A donor in a prolate valley and a magnetic field

The masses along x, y and z are 1, 1 and 20. In effective atomic units H = ½(p_x + A_x)² + ½(p_y + A_y)² + 0.025p_z² − 1/r, with A = 1.5(−y, x, 0) for a field B = 3. Enclose E, the lowest level with L_z = m = 0 and odd parity under z → −z, in the 3D continuum.

Bounds are rounded outwards (lower ones down, upper ones up). Gaps and percentages come from the printed numbers.

Without the attraction the spectrum starts at E₀ = 1.5, the lowest Landau level.

Lowering every inverse mass to 0.05 and dropping the harmonic term leaves a Coulomb level with n = 2, so E ≥ −1/(2·0.05·2²) ≥ −2.500. The kinetic energy contains 0.025(p_x² + p_y² + p_z²) and 0.475(p_x² + p_y²). Each can take part of the charge, as a Coulomb problem in 3 and 2 dimensions with n ≥ 2 and 1/2. Shares in the ratio 0.2 : 0.2375 give E ≥ −1/0.875 ≥ −1.143. From above, the trial function r e^(−λr) with nℓ = 2p has ⟨H⟩ = 0.215λ² − 0.5λ + 3.375/λ², and λ = 2.4 gives E ≤ 0.625.

To prove E ≥ ε, show that H − ε has no negative eigenvalue. For a share t of the kinetic energy, write H − ε = [t(p² + λ²)/2 − 1/r] + W. The bracket is diagonal in the Sturmians, which are Coulomb functions with the common exponent λ and ⟨1/r⟩ = 1. Its entries are tλn − 1, with n = radial nodes + ℓ + 1, so only the first few are negative. W is a sum of squares ‖Xψ‖². Projecting each Xψ on a few Sturmians can only lower it, and leaves a finite matrix (Bazley–Fox).

Take t = 0.05, λ = 7.4 and ε = 0.055, so that W = 0.475|p_x − ip_y − 1.5i(x − iy)|² + 0.05625(x² + y²) + 0.001 in this sector, where |X|² means X†X. Drop the last term, which is positive. Let c₁ to c₈ be ψ's coefficients on (nℓ) = 2p, 3p, 4p, 4f, 5p, 5f, 6p, 6f. The bracket is nonnegative on all others, and on these it gives
  −0.26c₁² + 0.11c₂² + 0.48c₃² + 0.48c₄² + 0.85c₅² + 0.85c₆² + 1.22c₇² + 1.22c₈².
Projected on n ≤ 4, the term in |p_x − ip_y − 1.5i(x − iy)|² adds
  2.309(c₁ + 0.5081c₂ − 0.3339c₃ + 1.088c₄ − 0.2334c₅ + 0.4134c₆ + 0.01410c₇ − 0.02261c₈)²
  + 1.902(c₂ + 0.2556c₃ − 0.1575c₄ − 0.6778c₅ + 1.213c₆ + 0.03772c₇ − 0.06048c₈)².
The term in x² + y² adds
  8.329e-4(c₁ − (3/2)c₂ + (3√10/10)c₃ − (2√10/5)c₄ − (√5/10)c₅ + (√5/5)c₆)²
  + 0.001458(c₂ − (3√10/5)c₃ + (8√10/35)c₄ + (3√5/5)c₅ − (22√5/35)c₆ − (2√35/35)c₇ + (6√10/35)c₈)².
The sum has the diagonal 2.05, 2.61, 0.868, 3.26, 1.85, 4.05, 1.22, 1.23. Eliminating c₈ down to c₁ gives the pivots 1.23, 1.22, 4.02, 1.06, 3.14, 0.551, 0.508, 0.011. With no negative pivots, E ≥ 0.055.

Now every square is projected on n ≤ N + 1 and ℓ ≤ max ℓ + 1. The upper bound is Rayleigh–Ritz's on n ≤ N, with its own λ, and both are checked in interval arithmetic.
N | max ℓ | functions | λ | t | lower | upper | gap/binding | seconds, given λ
2 | 1 | 1 | 8 | 0.044 | 0.02 | 0.63 | 0.51 | 0.05
3 | 2 | 2 | 7 | 0.049 | 0.06 | 0.58 | 0.44 | 0.07
4 | 3 | 4 | 7 | 0.047 | 0.270 | 0.43 | 0.13 | 0.1
6 | 5 | 9 | 7 | 0.045 | 0.3048 | 0.347 | 0.036 | 0.1
8 | 7 | 16 | 8 | 0.035 | 0.3122 | 0.3240 | 0.010 | 0.08
11 | 10 | 30 | 8 | 0.035 | 0.31408 | 0.3174 | 0.0028 | 0.1
15 | 14 | 56 | 10 | 0.023 | 0.314668 | 0.31493 | 2.2e-4 | 0.1
21 | 18 | 108 | 15 | 0.01 | 0.3147212 | 0.314739 | 1.5e-5 | 0.09
29 | 22 | 198 | 15 | 0.01 | 0.31472511 | 0.31472641 | 1.1e-6 | 0.1
41 | 28 | 378 | 20 | 0.0058 | 0.314725433 | 0.314725470 | 3.1e-8 | 0.6
The binding energy obeys 1.185274530 ≤ E₀ − E ≤ 1.185274567, and relative gaps use its lower end. The earlier lower bounds fall short of the best upper one by 237% (heaviest mass), 123% (split charge) and 22% (the worked projection).

At N = 21 and ε = 0.3147212, W = 0.495|p_x − ip_y − 1.5i(x − iy)|² + 0.01125(x² + y²) + 0.02p_z² + 0.0452788. Without the term in |p_x − ip_y − 1.5i(x − iy)|², the bound is −2.8; without x² + y², the bound is 0.3091; without p_z², the bound is −0.20.

Keeping only the lowest angular momenta, at N = 21 and the same λ, with t searched afresh:
max ℓ | its weight in ψ at N = 41 (uncertified) | lower | upper
1 | 0.7729 | −0.16 | 0.56
3 | 0.1845 | 0.245 | 0.408
5 | 0.0347 | 0.302 | 0.345
7 | 0.0064 | 0.3122 | 0.3236
9 | 0.0012 | 0.31413 | 0.3171

The best Ritz function's moments (uncertified), with the first trial's in brackets, are ⟨1/r⟩ ≈ 1.61 (1.20), ⟨x² + y²⟩ ≈ 0.497 (0.521), ⟨z²⟩ ≈ 0.186 (0.781), ⟨p_x² + p_y²⟩ ≈ 2.08 (2.30) and ⟨p_z²⟩ ≈ 13.0 (3.46).

Other levels, bounded the same way:
sector | level | lower | upper | level − E ≥ | ≤
m = 0, even in z | 1 | −0.5071 | −0.5070 | −0.8219 | −0.8217
m = −1, even in z | 1 | 0.5060 | 0.5061 | 0.1912 | 0.1914
m = −1, odd in z | 1 | 0.7497 | 0.7498 | 0.4349 | 0.4351

The sector's lowest level of H + gp_z² is concave in g, and its slope is the mean ⟨p_z²⟩. So the chords between lower bounds at ±g and E ≤ 0.314725470 enclose that mean.
g | lower at g | lower at −g | mean ≥ | ≤
0.007 | 0.394722522 | 0.208711642 | 11.4 | 15.2
0.0008 | 0.324925630 | 0.304197794 | 12.75 | 13.16
0.00008 | 0.315759856 | 0.313687737 | 12.929 | 12.972